Bounds without integrals for a soft Coulomb potential in five dimensions

(a) A particle in five dimensions has H = −∇² + V with V = −1/√(1 + r²) + 2/(1 + r²) (ħ²/2m = 1). E₀ is its lowest energy. Enclose E₀ between the extremes of local energies.
(b) As in (a), with V = −6/√(1 + r²) + 2/(1 + r²).

(a) The ground state has no node, so work among radial states. Here ∇²ψ = ψ″ + 4ψ′/r, with weight r⁴. Put y = 1/√(1 + r²) ∈ (0, 1], so that y′ = −ry³, r² = 1/y² − 1 and V = 2y² − y.

The positive function φ = exp(−∫W dr) has the local energy U = Hφ/φ = V + div W − W², where div W = W′ + 4W/r. Barta's inequality gives E₀ ≥ inf U. If φ has finite energy, its energy is an average of U, so E₀ ≤ sup U too.

With W = r(ay + by²), U = −a² + (−2ab + 4a − 1)y + (a² − b² + 3b + 2)y² + (2ab + a)y³ + (b² + 2b)y⁴, and inf U is largest near a = 0.187 and b = −0.395. For W = r(9y/50 − 9y²/25),
  div W = 18y/25 − 27y²/25 + 9y³/50 − 18y⁴/25 and W² = 81/2500 − 81y/625 + 243y²/2500 + 81y³/625 − 81y⁴/625
  U = −81/2500 − 94y/625 + 2057y²/2500 + 63y³/1250 − 369y⁴/625
  U + 1/25 = (y − 1/12)²[(1 − y)(399/625 + 369y/625) + 3416/28125] + (26569/450000)(y − 97/489)² ≥ 0
so E₀ ≥ −1/25 = −0.04.

The same form can make sup U small instead. For W = r(y/5 − 3y²/5),
  div W = 4y/5 − 9y²/5 + y³/5 − 6y⁴/5 and W² = 1/25 − 6y/25 + 8y²/25 + 6y³/25 − 9y⁴/25
  U = −1/25 + y/25 − 3y²/25 − y³/25 − 21y⁴/25
  −37/1000 − U = 3/1000 − y/25 + 3y²/25 + y³/25 + 21y⁴/25 = (y − 1/6)²(101/4050 + 8y/25 + 21y²/25) + (289/1620)(y − 29/255)² ≥ 0
so E₀ ≤ −37/1000 = −0.037. Here W → 1/5 as r → ∞, so φ decays.

So −0.0400 ≤ E₀ ≤ −0.0370, a gap of 7.9% of the binding energy. Numerically (uncertified) E₀ ≈ −0.03796. On the same scale the lower bound misses it by 5.4%, and the upper by 2.5%.

(b) Put y = 1/√(1 + r²) ∈ (0, 1], so that y′ = −ry³, r² = 1/y² − 1 and V = 2y² − 6y.

With W = r(ay + by²), U = −a² + (−2ab + 4a − 6)y + (a² − b² + 3b + 2)y² + (2ab + a)y³ + (b² + 2b)y⁴, and inf U is largest near a = 1.04 and b = −0.480. For W = r(26y/25 − 12y²/25),
  div W = 104y/25 − 36y²/25 + 26y³/25 − 24y⁴/25 and W² = 676/625 − 624y/625 − 532y²/625 + 624y³/625 − 144y⁴/625
  U = −676/625 − 526y/625 + 882y²/625 + 26y³/625 − 456y⁴/625
  U + 243/200 = (y − 1/3)²[(1 − y)(734/625 + 456y/625) + 8/375] + 73/135000 + 28y/5625 ≥ 0
so E₀ ≥ −243/200 = −1.215.

The same form can make sup U small instead. For W = r(109y/100 − 13y²/20),
  div W = 109y/25 − 39y²/20 + 109y³/100 − 13y⁴/10 and W² = 11881/10000 − 1417y/1000 − 957y²/1250 + 1417y³/1000 − 169y⁴/400
  U = −11881/10000 − 223y/1000 + 2039y²/2500 − 327y³/1000 − 351y⁴/400
  −19/16 − U = y(y − 2/5)²(983/5240 + 351y/400) + (13778/16375)y(y − 159/332)² + 3/5000 ≥ 0
so E₀ ≤ −19/16 = −1.1875. Here W → 109/100 as r → ∞, so φ decays.

With W = r(ay + by² + ky³), U = −a² + (−2ab + 4a − 6)y + (a² − 2ak − b² + 3b + 2)y² + (2ab − 2bk + a + 2k)y³ + (2ak + b² − k² + 2b)y⁴ + (2bk + 3k)y⁵ + k²y⁶, and inf U is largest near a = 1.09, b = −0.732 and k = 0.208. For W = r(109y/100 − 18y²/25 + y³/5),
  div W = 109y/25 − 54y²/25 + 149y³/100 − 36y⁴/25 + 3y⁵/5 and W² = 11881/10000 − 981y/625 − 2337y²/10000 + 801y³/625 − 1143y⁴/1250 + 36y⁵/125 − y⁶/25
  U = −11881/10000 − 44y/625 + 737y²/10000 + 521y³/2500 − 657y⁴/1250 + 39y⁵/125 + y⁶/25
  U + 751/625 = (y − 1/2)²[(y − 1/2)²(124/625 + 49y/125 + y²/25) + 41/10000 + 93y/2500] + (27/10000)(y − 1/6)² ≥ 0
so E₀ ≥ −751/625 = −1.2016.

So −1.2016 ≤ E₀ ≤ −1.1875, a gap of 1.2% of the binding energy. Numerically (uncertified) E₀ ≈ −1.20021. On the same scale the lower bounds −1.2150 and −1.2016 miss it by 1.2% and 0.12%, and the upper by 1.1%.